Lower bounds from smaller clusters, for charges (−1, +2, +2, −1, −1) of masses (10, 1.5, 1.5, 1, 1)

Five point charges move in continuous three-dimensional space, with H = Σ pᵢ²/2mᵢ + Σᵢ<ⱼ qᵢqⱼ/rᵢⱼ and ħ = 1. Particles 1 to 5 have charges −1, +2, +2, −1, −1 and masses 10, 1.5, 1.5, 1, 1. E is the bottom of the spectrum, at zero total momentum, with identical particles symmetric in space. Labels such as 12 name groups of particles. Bound E by splitting H.

Bounds are rounded outwards (lower ones down, upper ones up). Gaps, and percentages of them, come from the printed numbers.

If H is split into pieces, E is at least the sum of their ground energies. An attraction −g/r with kinetic energy νk²/2, where the momentum k is conjugate to the separation, has the ground energy −g²/(2ν). An isolated pair has ν = 1/mᵢ + 1/mⱼ:
attracting pairs | g | ν | energy alone
12, 13 | 2 | 23/30 | −60/23
24, 25, 34, 35 | 2 | 5/3 | −1.2

Drop the repulsions (14, 15, 23, 45) and divide each particle's kinetic energy equally among its attractions. Rounded down, the pairs get ν₁₂ = ν₁₃ = 0.2722; ν₂₄ = ν₂₅ = ν₃₄ = ν₃₅ = 13/18, so E ≥ −½[2 × 4/0.2722 + 4 × 4/(13/18)] ≥ −25.773. Better, particle 1 gives 0.5 to 12 and 0.5 to 13; 2 gives 0.78 to 12, 0.11 to 24 and 0.11 to 25; 3 gives 0.78 to 13, 0.11 to 34 and 0.11 to 35; 4 gives 0.5 to 24 and 0.5 to 34; 5 gives 0.5 to 25 and 0.5 to 35. Then ν₁₂ = ν₁₃ = 0.57; ν₂₄ = ν₂₅ = ν₃₄ = ν₃₅ = 0.5733, and E ≥ −½[2 × 4/0.57 + 4 × 4/0.5733] ≥ −20.972.

At zero total momentum p₁ can be eliminated, and any combination Σcₙpₙ with cⱼ − cᵢ = 1 (and c₁ = 0) is conjugate to the separation of i and j. A semidefinite program picks
k₁₂ = p₂ + 0.15p₃ + 0.336p₄ + 0.336p₅, ν₁₂ = 0.598
k₁₃ = 0.15p₂ + p₃ + 0.336p₄ + 0.336p₅, ν₁₃ = 0.598
k₂₄ = −0.278p₂ + 0.078p₃ + 0.722p₄ − 0.013p₅, ν₂₄ = 0.924
k₂₅ = −0.278p₂ + 0.078p₃ − 0.013p₄ + 0.722p₅, ν₂₅ = 0.924
k₃₄ = 0.078p₂ − 0.278p₃ + 0.722p₄ − 0.013p₅, ν₃₄ = 0.924
k₃₅ = 0.078p₂ − 0.278p₃ − 0.013p₄ + 0.722p₅, ν₃₅ = 0.924
To three decimals, Σνk² is 0.766p₂² + 0.766p₃² + 1.099p₄² + 1.099p₅² + 0.199p₂·p₃ + 0.2p₂·p₄ + 0.2p₂·p₅ + 0.2p₃·p₄ + 0.2p₃·p₅ + 0.201p₄·p₅, and twice the kinetic energy is 0.767p₂² + 0.767p₃² + 1.1p₄² + 1.1p₅² + 0.2p₂·p₃ + 0.2p₂·p₄ + 0.2p₂·p₅ + 0.2p₃·p₄ + 0.2p₃·p₅ + 0.2p₄·p₅. Unrounded, the latter minus the former is positive semidefinite. So E ≥ −½[2 × 4/0.598 + 4 × 4/0.924] ≥ −15.347.

A triple can also keep part of a repulsion. Each takes a positive part of the kinetic form, which fixes its three ν (rounded here, with their shares of the isolated values; the rest of each is spent in triples that lack that pair). Its energy is at least inf (hφ)/φ for its Hamiltonian h and any φ > 0 (Barta). Here log φ is a polynomial of 255 terms in compactified distances, and Bernstein expansions verify the infimum. With optimized shares:
123: potential −1.32/r₁₂ − 1.32/r₁₃ + 1.44/r₂₃, with ν₁₂ = 0.4255 (56%), ν₁₃ = 0.4255 (56%), ν₂₃ = 0.4980 (37%). Its pair 12 alone would have −2.047, and the triple is above −2.0669.
124 (and likewise 125, 134, 135): potential −0.34/r₁₂ − 0.48/r₂₄ + 0.5/r₁₄, with ν₁₂ = 0.1417 (18%), ν₂₄ = 0.2787 (17%), ν₁₄ = 0.0285 (2.6%). Its pair 24 alone would have −0.4133, and the triple is above −0.4176.
245 (and likewise 345): potential −0.44/r₂₄ − 0.44/r₂₅ + 0.5/r₄₅, with ν₂₄ = 0.2630 (16%), ν₂₅ = 0.2630 (16%), ν₄₅ = 0.0595 (3.0%). Its pair 24 alone would have −0.3681, and the triple is above −0.3718.
234 (and likewise 235): potential −1.08/r₂₄ − 1.08/r₃₄ + 1.28/r₂₃, with ν₂₄ = 0.7893 (47%), ν₃₄ = 0.7893 (47%), ν₂₃ = 0.0027 (0.20%). Its pair 24 alone would have −0.7389, and the triple is above −0.7626.
So E ≥ −2.0669 − 4 × 0.4176 − 2 × 0.3718 − 2 × 0.7626 ≥ −6.007.

From above, 300 correlated Gaussians give E ≤ −4.524, in ball arithmetic. Relative to that energy:
pieces | E ≥ | gap | seconds
pairs, equal shares | −25.773 | 470% | –
pairs, tuned shares | −20.972 | 364% | –
pairs, mixed momenta | −15.347 | 239% | 0.03
triples | −6.007 | 33% | 95
Thus −6.007 ≤ E ≤ −4.524, from the row for triples. Triples close 86% of the gap that pairs leave.

The rest is uncertified. The triples' own trial energies add up to −5.950, so up to about 3.8% of their gap comes from bounding them, and the rest from the splitting. With the repulsions dropped, the best triples would give about −14.9. In the Gaussian state the repulsion is 1.63 (14, 15), 2.71 (23) and 0.667 (45), or 46% of the pairs' gap of 10.823. Each triple's mean in that state exceeds its bound. The last column is the loss, relative to |E|, of the best splitting without that triple and its copies.
triple | mean | excess, over all copies | loss without it
123 | −1.8554 | 0.2115 | 30%
124 (×4) | −0.2707 | 0.5876 | 36%
245 (×2) | −0.2061 | 0.3314 | 9.2%
234 (×2) | −0.5872 | 0.3508 | 49%

The relaxations' optimal ⟨1/r⟩, beside the Gaussian state's:
pairs | coupling | pairs' optimum | triples' optimum | Gaussians
12, 13 | −2 | 3.34 | 1.8 | 1.65
14, 15 | +1 | dropped | 0.54 | 0.813
23 | +4 | dropped | 0.50 | 0.678
24, 25, 34, 35 | −2 | 2.16 | 0.99 | 0.933
45 | +1 | dropped | 0.28 | 0.667